Three different atoms in a one-dimensional trap

Atoms A, B and C of masses 6, 3 and 1 move on a continuous line, each in a harmonic trap with ħ = ω = 1. Pairs repel by gδ(x − x′), with g(AB) = 1, g(AC) = 3 and g(BC) = 0.5. E is the lowest level of even parity of the internal motion, without the centre of mass's ½.

Bounds are rounded outwards (lower ones down, upper ones up). Gaps come from the printed numbers.

In mass-scaled coordinates this is a plane oscillator, where a pair of reduced mass μ makes a δ line of strength γ = g√μ: 1√2 = 1.4142 for AB, 3√(6/7) = 2.7775 for AC and 0.5√(3/4) = 0.43301 for BC. Each ordering fills a wedge of angle φ, with cos²φ = 2 × (6/7)/6² = 1/21 (77.40°) for BAC, cos²φ = 2 × (3/4)/3² = 1/6 (65.91°) for ABC and cos²φ = (6/7) × (3/4)/1² = 9/14 (36.70°) for ACB. Free levels are 1, 3, 3, 3, 5, 5, 5, 5, …, and hard cores on all three pairs give 1 + 180°/77.40° in BAC, so 1 ≤ E ≤ 3.326.

In the free state with (0, 0) quanta along and across AB, √π V = 1.4142 + 2.7775 + 0.43301 ≈ 4.625, so first order estimates 1 + 4.625/√π = 3.609, beyond even the hard-core value.

Weinstein weakens each line by letting it act on only n Hermite modes. With G their free resolvent, each negative eigenvalue of 1/γ + G(ε) is a level lifted above ε. Take ε = 2.1 and the mode exp(−x²/2), which leaves 1.6 for the motion across. On one line G = Γ(−0.55)/2Γ(−0.05) = 0.0867. Between lines √π G = Σⱼ C(2j, j) 4⁻ʲ cos²ʲφ/(2j + 1 − ε):
AB and AC: −1/1.1 + (1/42)/0.9 + (1/1176)/2.9 + 3.37×10⁻⁵/4.9 + 1.41×10⁻⁶/6.9 + …, so the whole series gives G = −0.4978
AB and BC: −1/1.1 + (1/12)/0.9 + (1/96)/2.9 + (5/3456)/4.9 + 0.000211/6.9 + …, so G = −0.4584
AC and BC: −1/1.1 + (9/28)/0.9 + (243/1568)/2.9 + 0.0830/4.9 + 0.0467/6.9 + …, so G = −0.2644.
On AB, AC and BC, 1/γ + G = [[0.7071 + 0.0867, −0.4978, −0.4584], [−0.4978, 0.3600 + 0.0867, −0.2644], [−0.4584, −0.2644, 2.3094 + 0.0867]], with eigenvalues −0.0050, 1.12 and 2.53. Of one free level under 2.1, none can stay, so E ≥ 2.1. At 2.15, [[0.837, −0.475, −0.433], [−0.475, 0.490, −0.230], [−0.433, −0.230, 2.439]] lifts zero of one, too few.

Rayleigh–Ritz with polynomials in each wedge's polar coordinates gives upper bounds. Gaps are relative to the shift from 1, about 1.29.
n | trial functions | lower | upper | gap | time
1 | 7 | 2.10 | 2.32 | 17% | 0.12 s
2 | 19 | 2.268 | 2.293 | 1.9% | 0.13 s
4 | 61 | 2.2869 | 2.2916 | 0.36% | 0.16 s
8 | 127 | 2.2903 | 2.2916 | 0.10% | 0.19 s
16 | 271 | 2.29116 | 2.29153 | 0.029% | 0.35 s
32 | 433 | 2.29141 | 2.29153 | 0.0093% | 1.9 s
So 2.29141 ≤ E ≤ 2.29153. Eight modes give 1.786 without AB (whose trial ⟨V⟩ is 0.289), 1.679 without AC (whose trial ⟨V⟩ is 0.213) and 2.133 without BC (whose trial ⟨V⟩ is 0.122).

The same methods enclose the other low levels of this symmetry.
level | free | bounds (lower at n = 8) | all cores hard
second | 3 | [3.151943, 3.151947] | 1 + 180°/65.91° ≈ 3.731 in ABC
third | 3 | [4.01407, 4.01422] | 3 + 180°/77.40° ≈ 5.326 in BAC
fourth | 3 | [4.1467, 4.1498] | 1 + 360°/77.40° ≈ 5.651 in BAC
fifth | 5 | [5.137275, 5.137286] | 3 + 180°/65.91° ≈ 5.731 in ABC
sixth | 5 | [5.221099, 5.221108] | 1 + 180°/36.70° ≈ 5.905 in ACB

Scaling all couplings:
g(AB), g(AC), g(BC) | lower at n = 16 | upper
0.1, 0.3, 0.05 | 1.2384260 | 1.2384310
0.5, 1.5, 0.25 | 1.87054 | 1.87072
2, 6, 1 | 2.70804 | 2.70846
10, 30, 5 | 3.241956 | 3.242052